A particle in a convex octagon

The vertices are A(0, 0), B(1, 0), C(4, 1), D(6, 3), E(5, 5), F(3, 5), G(1, 4) and H(0, 3). Bound the lowest eigenvalue λ of the continuum −∇² with hard walls.

Bounds are rounded outwards (lower ones down, upper ones up), and mean energies are rounded up. Gaps and errors come from the printed bounds.

Each side has a linear function d that vanishes on it, and a point's distance from it is d/|∇d|.

side | function | length | value at (3, 3) | length/distance
AB | d₁ = y | 1 | 3 | 1/3
BC | d₂ = 3y + 1 − x | √10 | 7 | 10/7
CD | d₃ = y + 3 − x | 2√2 | 3 | 4/3
DE | d₄ = 15 − 2x − y | √5 | 6 | 5/6
EF | d₅ = 5 − y | 2 | 2 | 1
FG | d₆ = x + 7 − 2y | √5 | 4 | 5/4
GH | d₇ = x + 3 − y | √2 | 3 | 2/3
HA | d₈ = x | 3 | 3 | 1

The area is S = 21, the perimeter P = 17.877, and the last column adds up to Q = 7.8452. As d₂ + d₃ + 2d₆ = 18, the inradius is R ≤ 18/(√10 + √2 + 2√5) ≤ 1.990. With j = 2.4048255… the first zero of J₀, the classical inequalities for convex regions give:

name | inequality | bound
Hersch | λ ≥ (π/2R)² | 0.6230
Makai | λ ≥ (πP/4S)² | 0.4470
Faber–Krahn | λ ≥ πj²/S | 0.8651
Pólya–Szegő | λ ≤ j²Q/2S | 1.081
Pólya | λ ≤ (πP/2S)² | 1.789

Next, |∇ψ|² = (5/6)(∂yψ)² + (1/10)(2∂xψ − ∂yψ)² + (1/15)(3∂xψ + ∂yψ)². The longest chords in these directions are (13/3)×(0, 1) (between F and (3, 2/3)), 2×(2, −1) (between H and C) and 2×(3, 1) (between D and (0, 1)). On a chord t×v, the squared derivative along v costs at least π²/t², so λ ≥ π²(15/338 + 1/40 + 1/60) ≥ 0.8492.

Barta's bound is the infimum of −∇²φ/φ for a positive φ. With φ = d₁^0.6 d₂^0.4 d₃^0.6 d₄^0.8 d₅^0.4 d₆^0.6 d₇^0.3 d₈^0.7 that ratio is

0.24/d₁² + 2.4/d₂² + 0.48/d₃² + 0.8/d₄² + 0.24/d₅² + 1.2/d₆² + 0.42/d₇² + 0.21/d₈² − 1.44/(d₁d₂) − 0.72/(d₁d₃) + 0.96/(d₁d₄) + 0.48/(d₁d₅) + 1.44/(d₁d₆) + 0.36/(d₁d₇) − 1.92/(d₂d₃) + 0.64/(d₂d₄) + 0.96/(d₂d₅) + 3.36/(d₂d₆) + 0.96/(d₂d₇) + 0.56/(d₂d₈) − 0.96/(d₃d₄) + 0.48/(d₃d₅) + 2.16/(d₃d₆) + 0.72/(d₃d₇) + 0.84/(d₃d₈) − 0.64/(d₄d₅) + 0.48/(d₄d₇) + 2.24/(d₄d₈) − 0.96/(d₅d₆) − 0.24/(d₅d₇) − 1.08/(d₆d₇) − 0.84/(d₆d₈) − 0.42/(d₇d₈).

Exact Bernstein coefficients on 21 triangles show it to be at least 0.791. At (2.7, 2.9), where d = (2.9, 7, 3.2, 6.7, 2.1, 3.9, 2.8, 2.7), it is 0.7932. This bound is below Faber–Krahn's.

Crouzeix–Raviart elements prove λ₂ ≥ 1.91, so Temple's bound is mean − variance/(1.91 − mean). The trial states are d₁d₂d₃d₄d₅d₆d₇d₈ times a polynomial. The mean energy and variance below belong to the polynomial that is best for Temple, and Rayleigh's upper bound has its own.

degree | terms | mean | variance | Temple | Rayleigh | gap/Rayleigh | time
0 | 1 | 1.164 | 1.21 | no bound | 1.164 | – | 10 ms
1 | 3 | 1.165 | 1.18 | no bound | 1.154 | – | 10 ms
2 | 6 | 1.078 | 0.981 | no bound | 1.039 | – | 20 ms
4 | 15 | 1.061 | 0.770 | 0.154 | 1.007 | 85% | 30 ms
6 | 28 | 1.0494 | 0.6066 | 0.3445 | 0.9967 | 65% | 40 ms
8 | 45 | 1.0422 | 0.49492 | 0.4718 | 0.9934 | 53% | 80 ms

Lehmann–Goerisch with 1031 quintic finite-element functions gives 0.9904312 ≤ λ ≤ 0.9904324. Measured from the latter, Temple's error at degree 8 is about 170 times Rayleigh's. At G, with 161.6°, ψ grows as r^1.11, but these polynomials as r².